How much charge puts NLi⁹⁺'s 1sσ level at −32?

An electron in ℝ³ has H = −½Δ − λ(7/r_A + 3/r_B) in atomic units, with A and B fixed 0.5 apart. 1sσ is the lowest level with axial angular momentum 0. We enclose the coupling λ at which its energy is −32.

Bounds are rounded outwards (lower ones down, upper ones up), and the denominator ⟨P·WP⟩ is rounded down. Gaps come from the printed bounds.

Put ξ = (r_A+r_B)/0.5, η = (r_B−r_A)/0.5 and ψ = e^(−2ξ)P(ξ,η). Times 2r_Ar_B, the equation becomes LP = λWP, with W = 5ξ + 2η ≥ 3 and
LP = −(ξ²−1)(P_ξξ − 4P_ξ) − 2ξ(P_ξ − 2P) − (1−η²)(P_ηη − 4P) + 2ηP_η.
L is symmetric for the weight e^(−4ξ), under which ξ and η are independent, with ⟨ξ⟩ = 5/4, ⟨ξ²⟩ = 13/8, ⟨ξ³⟩ = 71/32, ⟨ξ⁴⟩ = 103/32, ⟨η²⟩ = 1/3, ⟨η⁴⟩ = 1/5, ⟨η⁶⟩ = 1/7, ⟨η⁸⟩ = 1/9, ⟨η¹⁰⟩ = 1/11 and ⟨η¹²⟩ = 1/13.

λ is the lowest eigenvalue of this problem, and Temple's bound needs a floor ρ under the second. The values of 1/λ are the eigenvalues of the attraction relative to −½Δ + 32. For one charge Z they are (1/8)Z times 1 (once), 1/2, 1/3, …, from hydrogen's levels at m = 0. By Weyl's inequality, the sum's second is at most A's second plus B's first. So 1/λ₂ ≤ (7/8)(1/2) + (3/8)(1), and ρ = 16/13 will do. Adding the two top ones already gives λ ≥ 4/5.

L acts as
L(1) = 4 + 4ξ − 4η²,
L(η) = 6η + 4ξη − 4η³,
L(η²) = −2 + 10η² + 4ξη² − 4η⁴,
L(η³) = −6η + 16η³ + 4ξη³ − 4η⁵,
L(ξη⁴) = −12ξη² − 4η⁴ + 22ξη⁴ + 8ξ²η⁴ − 4ξη⁶,
so P = 4 + 5η + 5η² + 3η³ + ξη⁴ has LP = 6 + 16ξ + 12η + 20ξη + 34η² + 8ξη² + 28η³ + 12ξη³ − 24η⁴ + 22ξη⁴ − 12η⁵ + 8ξ²η⁴ − 4ξη⁶ and WP = 20ξ + 8η + 25ξη + 10η² + 25ξη² + 10η³ + 15ξη³ + 6η⁴ + 5ξ²η⁴ + 2ξη⁵.
Then ⟨P·LP⟩/⟨P·WP⟩ ≈ 418.723/408.118, the mean, is between 1.0259 and 1.026, so λ ≤ 1.026. The residual f = LP − 1.03WP is
6 − 4.6ξ + 3.76η − 5.75ξη + 23.7η² − 17.75ξη² + 17.7η³ − 3.45ξη³ − 30.18η⁴ + 22ξη⁴ − 12η⁵ + 2.85ξ²η⁴ − 2.06ξη⁵ − 4ξη⁶.
Averaged over η, f² is about 96.636 − 164.98ξ + 79.628ξ² − 7.8370ξ³ + 0.90250ξ⁴, and its exact coefficients give ⟨f²⟩ ≤ 5.33. The variance is at most ⟨f²/W⟩/⟨P·WP⟩, and W ≥ 3 puts that under 5.33/(3×408.118) ≤ 0.00436. Temple's bound, mean − variance/(ρ − mean), is λ ≥ 1.0259 − 0.00436/(16/13 − 1.026) ≥ 1.004.

Goerisch's device recovers what W ≥ 3 wastes: for any polynomial w, ⟨f²/W⟩ ≤ 2⟨fw⟩ − ⟨Ww²⟩ + ⟨(f−Ww)²⟩/3. From 1.78 at w = 0, the best w of degrees (0,1) in ξ and η gives 1.52 (λ ≥ 1.0077), (1,2) gives 0.935 (λ ≥ 1.0147), (1,4) gives 0.803 (λ ≥ 1.0162), (2,6) gives 0.707 (λ ≥ 1.0174) and (4,8) gives 0.701 (λ ≥ 1.0175).

At w = 0, dropping any term but the 4 from 4 + 5η + 5η² + 3η³ + ξη⁴ leaves [0.23, 1.12] without 5η, [0.47, 1.07] without 5η², [0.83, 1.05] without 3η³ and [0.976, 1.028] without ξη⁴.

Lehmann's method maximizes Temple's bound over all P of given degrees in ξ and η, still with ρ = 16/13. The small w has the same degrees as P, and the large w, which the gap refers to, one more in ξ and two more in η. Each row raises whichever degree turns out to help more.
degrees | λ ≥ (small w) | λ ≥ (large w) | λ ≤ | gap/λ | time
(0,0) | none | none | 1.227 | – | 2 ms
(0,1) | 0.204 | 0.643 | 1.088 | 43% | 3 ms
(0,2) | 0.891 | 0.957 | 1.034 | 7.5% | 4 ms
(0,3) | 0.990 | 1.009 | 1.027 | 1.8% | 6 ms
(0,4) | 1.0077 | 1.0184 | 1.0254 | 0.68% | 8 ms
(1,4) | 1.02256 | 1.02338 | 1.02427 | 0.087% | 20 ms
(1,5) | 1.02383 | 1.02406 | 1.02424 | 0.018% | 30 ms
(2,5) | 1.024138 | 1.024179 | 1.024223 | 0.0043% | 70 ms
(2,6) | 1.0242027 | 1.0242140 | 1.0242216 | 0.00074% | 0.1 s

By scaling, charges 7 and 3 at the distance 0.5λ have the energy (−32)/λ². By the virial theorem, distance times energy falls as they part, so NLi⁹⁺ at 0.5 has 1sσ above (−32)/1.024214 ≥ −31.25.